Searching for the best lower bound from a fixed number of operators: 6 electrons in 6 orbitals of ketene with its C1–H4 and C1–H5 bonds stretched to 2.55 Å

Ketene (C₂H₂O, SMILES C=C=O, with its heavy atoms numbered from the left), with its C1–H4 and C1–H5 bonds stretched from 1.07 to 2.55 Å. Bond lengths in Å: C1–C2 1.29. We keep 6 electrons in 6 atom-centred combinations of RHF/def2-SVP orbitals, and freeze the other 16. They are 1 = py(C1), 2 = s(H4), 3 = s(H5), 4 = sp(C1), 5 = px(C1), 6 = px(C2).

Let a_p and b_p remove an up and a down electron from orbital p, and E_pq = a_p†a_q + b_p†b_q. Then H = Σ h_pq E_pq + ½ Σ (pq|rs) (E_pq E_rs − δ_qr E_ps) is defined by these rounded integrals, with h_pq = h_qp and (pq|rs) = (qp|rs) = (rs|pq). Any others are set to zero. That can drop small repulsion integrals, apart from their mean field, which we add to h. With that and the rounding, this H is only a model of the active space. Energies are in millihartree.
h11 = −2246, h22 = −1440, h33 = −1440, h44 = −2410, h55 = −2205, h66 = −1600, h12 = 17, h13 = −17, h23 = 5, h24 = −26, h34 = −26, h56 = −207
(11|11) = 603, (11|22) = 224, (11|33) = 224, (11|44) = 546, (11|55) = 535, (11|66) = 328, (22|22) = 590, (22|33) = 127, (22|44) = 231, (22|55) = 208, (22|66) = 169, (33|33) = 590, (33|44) = 231, (33|55) = 208, (33|66) = 169, (44|44) = 631, (44|55) = 534, (44|66) = 283, (55|55) = 590, (55|66) = 347, (66|66) = 625
(12|12) = 4, (13|13) = 4, (14|14) = 87, (15|15) = 30, (23|23) = 2, (24|24) = 2, (34|34) = 2, (45|45) = 80, (46|46) = 3, (56|56) = 10
(11|12) = 18, (11|13) = −18, (11|23) = −5, (11|24) = −4, (11|34) = −4, (11|56) = 4, (22|12) = 9, (22|13) = −2, (22|14) = −33, (22|23) = 13, (22|24) = −12, (22|56) = 2, (33|12) = 2, (33|13) = −9, (33|14) = 33, (33|23) = 13, (33|34) = −12, (33|56) = 2, (44|12) = 16, (44|13) = −16, (44|23) = −2, (44|24) = −7, (44|34) = −7, (44|56) = −5, (55|12) = 16, (55|13) = −16, (55|23) = −5, (55|24) = −5, (55|34) = −5, (55|56) = 4, (66|12) = 5, (66|13) = −5, (66|23) = −14, (66|56) = −5
(12|14) = 4, (12|24) = −2, (13|14) = 4, (13|34) = 2, (14|24) = 3, (14|34) = −3, (45|46) = −8

E₀ is the lowest energy of this finite-basis H for 6 electrons with total spin 0. ⟨H⟩ is linear in the moments γ_pq = ⟨E_pq⟩ and Γ(pq|rs) = ⟨E_pq E_rs⟩ − δ_qr γ_ps, the spin-free one- and two-electron reduced density matrices (RDMs). As H is real, we can take the state to be real, with γ_pq = γ_qp and Γ(pq|rs) = Γ(rs|pq) = Γ(qp|sr). Minimizing ⟨H⟩ over all values of the moments that meet a chosen set of necessary conditions is a semidefinite program, and gives a lower bound (the variational 2-RDM method, or bootstrap).

Our operators are the excitations E_pq, the triplet excitations M_pq = √6 b_p†a_q, the singlet pairs S_pq = b_q a_p + b_p a_q, the triplet pairs T_pq = √6 a_q a_p, the hole pairs S† and T†, and c_p = √2 a_p and c†. The square roots only clear fractions. Averaging a state over all directions of its spin leaves γ and Γ unchanged, so we always do so, for trial states too. Then γ and Γ determine the averages of our operators' products. Normal ordering gives
⟨E_pq†E_rs⟩ = δ_pr γ_qs + Γ(qp|rs)
⟨M_pq†M_rs⟩ = 3δ_pr γ_qs − Γ(qp|rs) − 2Γ(qs|rp)
⟨S_pq†S_rs⟩ = Γ(pr|qs) + Γ(ps|qr)
For holes, add 2δ_pq w_rs + 2δ_rs w_pq − δ_ps w_rq − δ_rq w_ps to each Γ(pq|rs), where w = δ − γ.

The N-representability conditions that we impose are:
- Sum rules, two for the number of electrons and one for the total spin: Σ γ_pp = 6, Σ_r Γ(pq|rr) = 5γ_pq and Σ_r Γ(pr|rq) = −γ_pq.
- Box bounds: 0 ≤ γ_pp ≤ 2, 0 ≤ Γ(pp|qq) ≤ 4, and any other γ is within ±1 and Γ within ±2.
- ⟨A†A⟩ ≥ 0 for each single operator A above.
- The square O†O has ⟨O†O⟩ ≥ 0 for every real combination O of the operators in a chosen basis, so that their moment matrix ⟨A†B⟩ is positive semidefinite. It has a block for each type of operator, and the constant 1 counts as type E. Complete blocks give the P (S, T), Q (S†, T†) and G (E, M) conditions.

This H is small enough to diagonalize, so we do that first. To make a trial state, we take the main kets of the exact lowest state, and optimize and round their amplitudes. This trial state, which we don't normalize, gives an upper bound. In its kets, pq creates the singlet pair a_p†b_q† + a_q†b_p†, and pp creates a_p†b_p†.
ψ = 50|23 44 56⟩ + 47|23 44 55⟩ + 36|12 34 56⟩ + 32|12 34 55⟩ + 30|23 44 66⟩ + 18|12 34 66⟩ + 17|12 44 56⟩ − 17|13 44 56⟩ + 16|14 23 55⟩ + 16|14 23 56⟩ − 16|22 34 55⟩ − 16|24 33 55⟩ + 14|12 44 55⟩ − 14|13 44 55⟩ − 13|22 34 56⟩ − 13|24 33 56⟩ − 11|11 23 55⟩ − 11|11 23 56⟩ + 10|12 44 66⟩ − 10|13 44 66⟩ − 9|11 24 56⟩ − 9|11 34 56⟩ + 9|14 23 66⟩ − 8|11 24 55⟩ − 8|11 34 55⟩ − 7|11 44 56⟩ − 7|22 44 55⟩ − 7|33 44 55⟩ − 6|11 23 66⟩ − 6|11 44 55⟩ + 6|12 33 55⟩ − 6|13 22 55⟩ − 6|22 34 66⟩ − 6|22 44 56⟩ − 6|24 33 66⟩ − 6|33 44 56⟩ − 5|11 24 66⟩ − 5|11 34 66⟩ − 5|11 44 66⟩ + 4|12 33 56⟩ + 4|12 36 45⟩ − 4|13 22 56⟩ − 4|14 22 55⟩ + 4|14 33 55⟩ − 3|14 22 56⟩ + 3|14 33 56⟩ + 3|15 26 34⟩
Its energy is U ≈ −7557.515, and its correlation energy, counted from the determinant of its most occupied natural orbitals, is 157. The orbitals hold 0.52, 0.97, 0.97, 1.54, 1.19 and 0.81 electrons. By the gap we mean U minus the lower bound, and by a gain or loss a rise or fall of the lower bound. We also solve with complete blocks beforehand, and use that bound and E₀ to judge our progress and decide when to stop.

We start with these operators in the basis:
Complete blocks: S, T
The bound is then −8175.

We may add 15 operators, and want the smallest gap. We first choose them greedily. At each step we look for single operators or small groups that would rule out the current minimizer, and shortlist them, mainly by cheap estimates that use ψ. We try each candidate by solving again, and keep the one that raises the bound most per operator. Those that we show or work through are picked afterwards: the winner, and a sample that favours large gains and violations. Choices are made before rounding, and ties or very near ties are broken arbitrarily. Gains, losses and computed bounds follow from the rounded gaps, so a very small gain or loss shows as zero. Moments, matrix entries, weights and other diagnostics are each rounded from unrounded values, so they can disagree in the last digits, or show as zero when small. Numbers are computed in floating point unless they are called proved. Proved bounds are rounded outwards, and the windows between them come from the printed numbers, as do percentages. By the minimizer we mean the optimal moments, taken near their analytic centre if they aren't unique.

In tables, O combines the new operators, and perhaps some already in the basis, so that its square has a negative average at the minimizer.

Steps 1 to 3, showing only what we keep:
step | gap | add | O | ⟨O†O⟩ | in ψ | gain
1 | 617 | E22, E33, E55, E65 | E55 − 0.9 E22 − 0.9 E33 + 0.6 E65 | −5.0 | 0.20 | 68
2 | 549 | E41 | E41 − 0.7 E22 + 0.7 E33 | −3.3 | 0.08 | 159
3 | 390 | 1 | E22 + E33 − 1.6 | −1.1 | 0.34 | 86

The dual solution is a certificate: it writes ⟨H⟩ as the bound plus nonnegative terms, such as weighted squares. A term's slack is its value in ψ, so the slacks add up to the gap and show where the bound, or ψ, falls short. In a tight certificate, an operator's square can therefore have a large weight only if the operator nearly annihilates ψ. A certificate's split into squares isn't unique, so squares that we quote in different places can come from different splits.

Step 4. The gap is 304. We try 22 candidates, and show 10.
The off-diagonal moments that lower the minimizer's energy most, relative to ψ, are Γ(45|45) = −0.69 (0.00 in ψ; coefficient 80 in ⟨H⟩, counting every term with this moment), γ24 = 0.80 (0.37 in ψ; coefficient −52 in ⟨H⟩), γ34 = 0.80 (0.37 in ψ; coefficient −52 in ⟨H⟩) and Γ(23|66) = 0.57 (−0.12 in ψ; coefficient −28 in ⟨H⟩).
add | O | ⟨O†O⟩ | in ψ | gain
E11 | E22 − 0.7 E11 − 0.5 E55 | −0.44 | 0.46 | 19
E21 | E33 + 0.9 E21 − 0.5 E55 | −0.50 | 0.65 | 5
E31 | E22 − 0.9 E31 − 0.5 E55 | −0.50 | 0.65 | 5
E34 | E34 − 0.9 E65 + 0.8 E22 − 0.8 E55 | −0.68 | 1.7 | 1
E43 | E33 + E43 − 0.8 E55 − 0.6 E65 | −1.5 | 0.32 | 21
E56 | E55 − E56 − 0.3 E65 | −0.12 | 0.14 | 11
E66 | E22 + E66 − 1.8 | −0.37 | 0.44 | 24
M45, M54, M64 | M64 − 0.9 M45 + 0.9 M54 | −7.5 | 1.1 | 26
S44†, S55† | S44† + 0.7 S55† | −1.5 | 0.32 | 17
S44†, S56†, S66† | S44† + S56† + S66† | −5.1 | 0.13 | 22
We keep E66, which counts the electrons in px(C2). The new certificate has E66 in the square of E66 + 0.54 E22 + 0.54 E33 − 2.01 + …, with weight 107.

Step 5. The gap is 279.8. We try 20 candidates, and show 8.
Slack in each block or other part of the certificate, leaving out any that rounds to zero: single operators 33, E 42, S 113, T 92.
Terms with most slack, taking at most one from each block: the square of S44 + 0.8 S55 + 0.62 S11 + 0.39 S66 + … with weight 27 has 63; the square of T26 − T36 + 0.93 T15 + 0.69 T25 + … with weight 6.6 has 33; the square of E22 + E33 + 0.42 E66 − 2.09 + … with weight 137 has 29.
The minimizer has Γ(45|45) = −0.85 (0.00 in ψ; coefficient 80 in ⟨H⟩), γ44 = 1.54, γ55 = 1.11, Γ(44|44) = 1.09 and Γ(55|55) = 0.66. For O = S44† + 0.8 S55†,
⟨O†O⟩ = [4 − 4γ44 + 2Γ(44|44)] + 0.64[4 − 4γ55 + 2Γ(55|55)] + 3.2Γ(45|45) = 0.02 + 0.56 − 2.72 = −2.14, against 0.38 in ψ.
Adding S44† and S55† gains 21.3.
Other candidates:
add | O | ⟨O†O⟩ | in ψ | gain
E11 | E22 + E33 − E66 − 0.7 E11 − 0.7 E55 | −0.59 | 0.64 | 17.1
E42 | E66 − 0.9 E42 − 0.5 E22 | −1.1 | 0.65 | 34.0
E43 | E66 − 0.9 E43 − 0.5 E33 | −1.1 | 0.65 | 34.0
E45, E54, E64 | E45 + 0.9 E54 + 0.8 E64 | −3.3 | 0.31 | 40.8
E56 | E66 + 0.8 E56 − 0.7 E22 − 0.7 E33 | −0.50 | 0.23 | 21.8
M25, M46 | M46 + 0.7 M25 | −1.8 | 0.74 | 18.9
S44†, S55†, S56† | S44† + 0.7 S55† + 0.6 S56† | −3.9 | 0.18 | 23.6
We keep E42, which moves an electron from s(H4) to sp(C1).

Step 6. The gap is 245.8. We try 19 candidates, and show 8.
(a) The minimizer has Γ(34|66) = 1.12 (0.28 in ψ; coefficient 0 in ⟨H⟩), γ33 = 0.99, γ66 = 0.83, Γ(33|33) = 0.02, Γ(33|34) = 0.06, Γ(33|66) = 0.82, Γ(34|43) = −0.20 and Γ(66|66) = 0.04. For O = E66 − 0.8 E43 − 0.5 E33,
⟨O†O⟩ = [γ66 + Γ(66|66)] + 0.64[γ33 + Γ(34|43)] + 0.25[γ33 + Γ(33|33)] − 1.6Γ(34|66) − Γ(33|66) + 0.8Γ(33|34) = 0.87 + 0.51 + 0.25 − 1.79 − 0.82 + 0.05 = −0.93, against 0.58 in ψ.
Adding E43 gains 30.7.
(b) The minimizer has Γ(45|45) = −0.75 (0.00 in ψ; coefficient 80 in ⟨H⟩), γ44 = 1.47, γ55 = 1.07, Γ(44|44) = 0.95 and Γ(55|55) = 0.59. For O = S44† + 0.7 S55†,
⟨O†O⟩ = [4 − 4γ44 + 2Γ(44|44)] + 0.49[4 − 4γ55 + 2Γ(55|55)] + 2.8Γ(45|45) = 0.02 + 0.44 − 2.10 = −1.64, against 0.32 in ψ.
Adding S44† and S55† gains 17.8.
(c) The minimizer has Γ(45|45) = −0.75 (0.00 in ψ; coefficient 80 in ⟨H⟩) and Γ(45|46) = −0.70 (0.00 in ψ; coefficient −16 in ⟨H⟩). For A = S44†, B = S55† and C = S56†,
⟨A†A⟩ = 4 − 4γ44 + 2Γ(44|44) = 0
⟨A†B⟩ = 2Γ(45|45) = −1.49, ⟨B†B⟩ = 4 − 4γ55 + 2Γ(55|55) = 0.91
⟨A†C⟩ = 2Γ(45|46) = −1.40, ⟨B†C⟩ = −2γ56 + 2Γ(55|56) = −0.63, ⟨C†C⟩ = 2 − γ55 − γ66 + Γ(55|66) + Γ(56|65) = 1.15
So O = A + 0.7B + 0.6C has ⟨O†O⟩ = −3.4, against 0.18 in ψ.
Adding S44†, S55† and S56† gains 19.2.
Gains from other candidates: E13 → 22.3; E14 → 17.5; E31 → 9.9; E45, E54 and E64 → 33.2; E56 → 22.8.
We keep E43, which moves an electron from s(H5) to sp(C1).

Step 7. The gap is 215.1. We try 18 candidates, and show 8.
Off the diagonal, the energy is lowered most by Γ(45|45) = −0.71 (0.00 in ψ; coefficient 80 in ⟨H⟩), Γ(14|14) = −0.75 (−0.20 in ψ; coefficient 87 in ⟨H⟩) and Γ(23|66) = 0.51 (−0.12 in ψ; coefficient −28 in ⟨H⟩).
The minimizer has Γ(44|66) = 1.69 (1.27 in ψ), γ44 = 1.43, γ66 = 0.84, Γ(44|44) = 0.86 and Γ(66|66) = 0.05. For O = E66 − 0.7 E44,
⟨O†O⟩ = [γ66 + Γ(66|66)] + 0.49[γ44 + Γ(44|44)] − 1.4Γ(44|66) = 0.89 + 1.12 − 2.37 = −0.36, against 0.54 in ψ.
Adding E44 gains 19.7.
Other candidates:
add | O | ⟨O†O⟩ | in ψ | gain
E12 | E33 + 0.8 E41 + 0.7 E12 − 0.7 E22 | −0.55 | 0.43 | 23.0
E14 | E41 + 0.7 E14 − 0.5 E22 + 0.5 E33 | −0.72 | 0.26 | 22.9
E32 | E32 − 0.8 E66 + 0.6 E42 + 0.5 E43 | −0.70 | 1.4 | 10.1
E44, E56 | E44 − E66 − 0.7 E56 | −1.6 | 0.30 | 41.5
E45, E54, E64 | E45 + 0.9 E54 + 0.9 E64 | −3.3 | 0.34 | 31.0
M45, M54, M64 | M45 − 0.9 M54 − 0.9 M64 | −6.8 | 1.1 | 15.2
S44†, S55†, S56† | S44† + 0.7 S55† + 0.6 S56† | −3.3 | 0.18 | 16.7
We keep E12, which moves an electron from s(H4) to py(C1).

Step 8. The gap is 192.1. We try 17 candidates, and show 6.
Slack by part: single operators 21, E 29, S 109, T 33.
The minimizer has Γ(45|45) = −0.73 (0.00 in ψ; coefficient 80 in ⟨H⟩) and Γ(45|46) = −0.70 (0.00 in ψ; coefficient −16 in ⟨H⟩). For A = M45, B = M54 and C = M64,
⟨A†A⟩ = 3γ55 − 2Γ(44|55) − Γ(45|54) = 1.06
⟨A†B⟩ = −3Γ(45|45) = 2.20, ⟨B†B⟩ = 3γ44 − 2Γ(44|55) − Γ(45|54) = 2.26
⟨A†C⟩ = −3Γ(45|46) = 2.09, ⟨B†C⟩ = −2Γ(44|56) − Γ(45|64) = −2.28, ⟨C†C⟩ = 3γ44 − 2Γ(44|66) − Γ(46|64) = 1.93
So O = A − 0.9B − 0.9C has ⟨O†O⟩ = −7.0, against 1.1 in ψ.
Adding M45, M54 and M64 gains 16.2.
Other candidates:
add | O | ⟨O†O⟩ | in ψ | gain
E13 | E13 − 0.9 E22 + 0.9 E33 − 0.9 E42 | −1.4 | 0.82 | 24.6
E32 | E32 + 0.8 E42 − 0.6 E66 | −0.87 | 1.1 | 12.1
E44 | E66 − 0.8 E44 + 0.4 E55 | −0.44 | 0.31 | 17.4
S44†, S55†, S56† | S44† + 0.7 S55† + 0.6 S56† | −3.4 | 0.18 | 18.1
S44†, S56†, S66† | S44† + 0.9 S56† + 0.7 S66† | −3.6 | 0.19 | 20.6
We keep E13, which moves an electron from s(H5) to py(C1).

Steps 9 to 11, showing only what we keep:
step | gap | add | O | ⟨O†O⟩ | in ψ | gain
9 | 167.5 | E56 | E56 + 0.8 E66 − 0.7 E55 − 0.6 E22 | −0.52 | 0.19 | 22.9
10 | 144.6 | E45, E54 | E45 + 0.8 E54 | −1.1 | 0.63 | 22.1
11 | 122.5 | E23 | E23 + 0.9 E41 + 0.4 E43 | −1.1 | 0.81 | 8.6

With 15 operators added, the bound is −7671.4 and the gap is 113.9.

Later choices can make earlier ones redundant, so we next try swaps. We take out each of the added operators in turn, try up to 20 likely others in its place, and list the best of them. For up to seven rounds we make the best swap, unless it gains very little. After the first round, a table may show only the best swap and a random sample of the others.

Swap 1. The gap is 113.9.
Slack by part: single operators 10, E 39, S 50, T 15.
Terms with most slack: the square of S11 + 0.82 S44 + 0.61 S55 − 0.32 S56 + … with weight 22 has 25; the square of E45 + 0.49 E54 with weight 43 has 17; the square of T16 − 0.24 T35 + 0.22 T25 − 0.18 T36 + … with weight 26 has 6.
Off the diagonal, the energy is lowered most by Γ(14|14) = −0.47 (−0.20 in ψ; coefficient 87 in ⟨H⟩), Γ(14|41) = −0.67 (−0.43 in ψ; coefficient 87 in ⟨H⟩) and Γ(45|45) = −0.18 (0.00 in ψ; coefficient 80 in ⟨H⟩).
take out | gap without it | put in | gap then
1 | 333 | E44 | 217.3
E12 | 142.7 | E11 | 126.2
E13 | 147.5 | E11 | 129.6
E22 | 377 | E11 | 304
E23 | 122.5 | E32 | 113.9
E33 | 376 | E11 | 306
E41 | 174.0 | E14 | 131.8
E42 | 142.0 | E11 | 127.4
E43 | 141.6 | E11 | 128.5
E45 | 136.4 | E11 | 123.2
E54 | 136.4 | E11 | 123.2
E55 | 121.6 | E44 | 105.6
E56 | 138.0 | E11 | 124.1
E65 | 125.0 | E11 | 111.0
E66 | 198.6 | E44 | 179.9
Without E55, the minimizer has Γ(44|44) = 0.77 (1.14 in ψ), Γ(44|66) = 1.39 (1.27 in ψ), Γ(44|56) = 1.57 (1.44 in ψ; coefficient −10 in ⟨H⟩), γ44 = 1.38, γ66 = 0.79, Γ(56|65) = 0.52, Γ(56|66) = 0.27 and Γ(66|66) = 0.14. For O = E44 − 0.9 E66 − 0.8 E56,
⟨O†O⟩ = [γ44 + Γ(44|44)] + 0.81[γ66 + Γ(66|66)] + 0.64[γ66 + Γ(56|65)] − 1.8Γ(44|66) − 1.6Γ(44|56) + 1.44Γ(56|66) = 2.15 + 0.75 + 0.84 − 2.50 − 2.51 + 0.39 = −0.88, against 0.30 in ψ.
We swap E55 for E44.

Swap 2. The gap is 105.6.
take out | gap without it | put in | gap then
1 | 308 | E11 | 192.0
E22 | 345 | E11 | 265.9
E41 | 156.7 | E14 | 124.1
E45 | 124.3 | E46 | 118.5
E54 | 124.3 | E64 | 116.3
E65 | 115.1 | E14 | 103.9
Without E65, the minimizer has Γ(14|14) = −0.64 (−0.20 in ψ; coefficient 87 in ⟨H⟩), Γ(14|41) = −0.55 (−0.43 in ψ; coefficient 87 in ⟨H⟩), γ11 = 0.60 and γ44 = 1.48. For O = E41 + 0.5 E14,
⟨O†O⟩ = [γ11 + Γ(14|41)] + 0.25[γ44 + Γ(14|41)] + Γ(14|14) = 0.05 + 0.23 − 0.64 = −0.36, against 0.16 in ψ.
We swap E65 for E14.

Swap 3. The gap is 103.9.
take out | gap without it | put in | gap then
1 | 295.2 | E11 | 193.4
E12 | 130.4 | E24 | 119.6
E13 | 131.4 | E34 | 120.8
E14 | 115.1 | E65 | 105.6
E22 | 338 | E11 | 256.8
E23 | 121.6 | E32 | 103.9
E33 | 334 | E11 | 259.8
E41 | 134.5 | E65 | 124.1
E42 | 134.1 | E25 | 121.8
E43 | 135.5 | E24 | 123.2
E44 | 121.4 | E65 | 110.1
E45 | 123.7 | E46 | 118.0
E54 | 123.7 | E64 | 116.4
E56 | 147.7 | E11 | 123.5
E66 | 239.8 | E55 | 173.9
These swaps would gain very little, if anything, so we stop.

A greedy search favours the blocks that it has already opened. So for each block that lacks more than 6 operators at the start, we also try filling it first, and using the others only once it stops gaining. In both stages we undo any last steps that gain little per operator. These are the operators picked, with the gap after each:
Block E first: we end with the same operators as the greedy search.
Block M first: M21, M24 and M44 → 579; M31 and M34 → 531; M25, M35 and M46 → 479; M14 → 463; M45 → 451; M16 → 441; M41 → 429; M52 and M62 → 410; M54 → 402.
Block S† first: S22† and S24† → 584; S12† → 546; S13†, S33† and S34† → 467; S23† → 438; S44† → 432; S55† → 421; E11, E22, E33 and E55 → 261.0; E44 → 229.2; E41 → 198.2.
Block T† first: T23† and T24† → 587; T34† → 566; T14† → 556; T12† → 546; E22, E33 and E41 → 457; the constant → 328; E55 → 265.6; E66 → 244.2; E56 → 218.0; E13 → 199.9; E12 → 176.4; E43 → 160.1.
We also try a beam search, with a tighter shortlist. It extends each basis by only its most promising candidates, and keeps the best four such bases of each size, counting those with equal gaps as one. It picks these, with the gap after each: E22 and E41 → 591; E33 → 514; the constant → 352; E66 → 337; E56 → 274.6; E42 → 237.4; E43 → 206.6; E12 → 183.8; E13 → 159.1; E44 → 147.3; E23 → 129.0; S44† and S55† → 108.5; S11† → 87.2.

We can also work downwards, by completing blocks and then repeatedly dropping the new operators that the certificate needs least, until few enough are left:
blocks completed | new operators | gap with them all | left after pruning | gap
E | 37 | 35.7 | 1, E11, E12, E13, E33, E41, E43, E44, E45, E46, E54, E55, E56, E64, E66 | 136.7
all | 121 | 19.39 | 1, E11, E12, E13, E33, E41, E42, E43, E44, E55, E56, E66, S11†, S44†, S55† | 106.8
We also try completing block M or block S†, but even that doesn't beat the greedy choice, so we don't prune them.

The best choice that we kept is the constant, E12, E13, E22, E23, E33, E41, E42, E43, E44, E56, E66, S11†, S44† and S55†, with a gap of 87.2 against the greedy 113.9. It has 11 operators in common with the greedy choice.

Completing every block, which gives all of P, Q and G, would leave a gap of 19.39. Adding the T1 and T2 conditions as well, ⟨O†O + OO†⟩ ≥ 0 for every cubic O, would leave 6.35.

The sum-of-squares certificate for the conditions that we chose, rounded to rational numbers and verified in exact arithmetic, proves E₀ ≥ −7644.7. These are some of its main squares:
weight | operator | slack
227 | E33 + 0.51 E22 + 0.3 E66 − 2.28 + … | 13
101 | S66 − 0.51 S56 + … | 2
67 | E66 + 0.62 E56 − 0.16 E44 − 1.12 + … | 4
43 | S36 − 0.72 S35 − 0.09 S26 − 0.09 S16 + … | 2
30 | S46 − 0.99 S45 + … | 2
29 | S55 − 0.76 S56 + 0.18 S44 + 0.07 S11 | 4
The operator S66 − 0.8 S56 takes an electron from the antibonding combination of px(C2) and px(C1), φ6 − 0.8φ5 (where φ_p is orbital p), which holds only 0.05 electrons. So its square averages to only 0.075 in ψ, against 0.40 for S66 alone.
The operator S36 − 0.8 S35 takes an electron from the antibonding combination of px(C2) and px(C1), φ6 − 0.8φ5, which holds only 0.05 electrons. So its square averages to only 0.042 in ψ, against 0.35 for S36 alone.
The operator S46 − 0.8 S45 takes an electron from the antibonding combination of px(C2) and px(C1), φ6 − 0.8φ5, which holds only 0.05 electrons. So its square averages to only 0.064 in ψ, against 0.68 for S46 alone.

With the trial state, we have proved −7644.7 ≤ E₀ ≤ −7557.5, a window of 87.2, or 56% of ψ's correlation energy. Our earlier diagonalization gave E₀ ≈ −7563.4, so the lower bound is off by 81.3 and the upper by 5.9.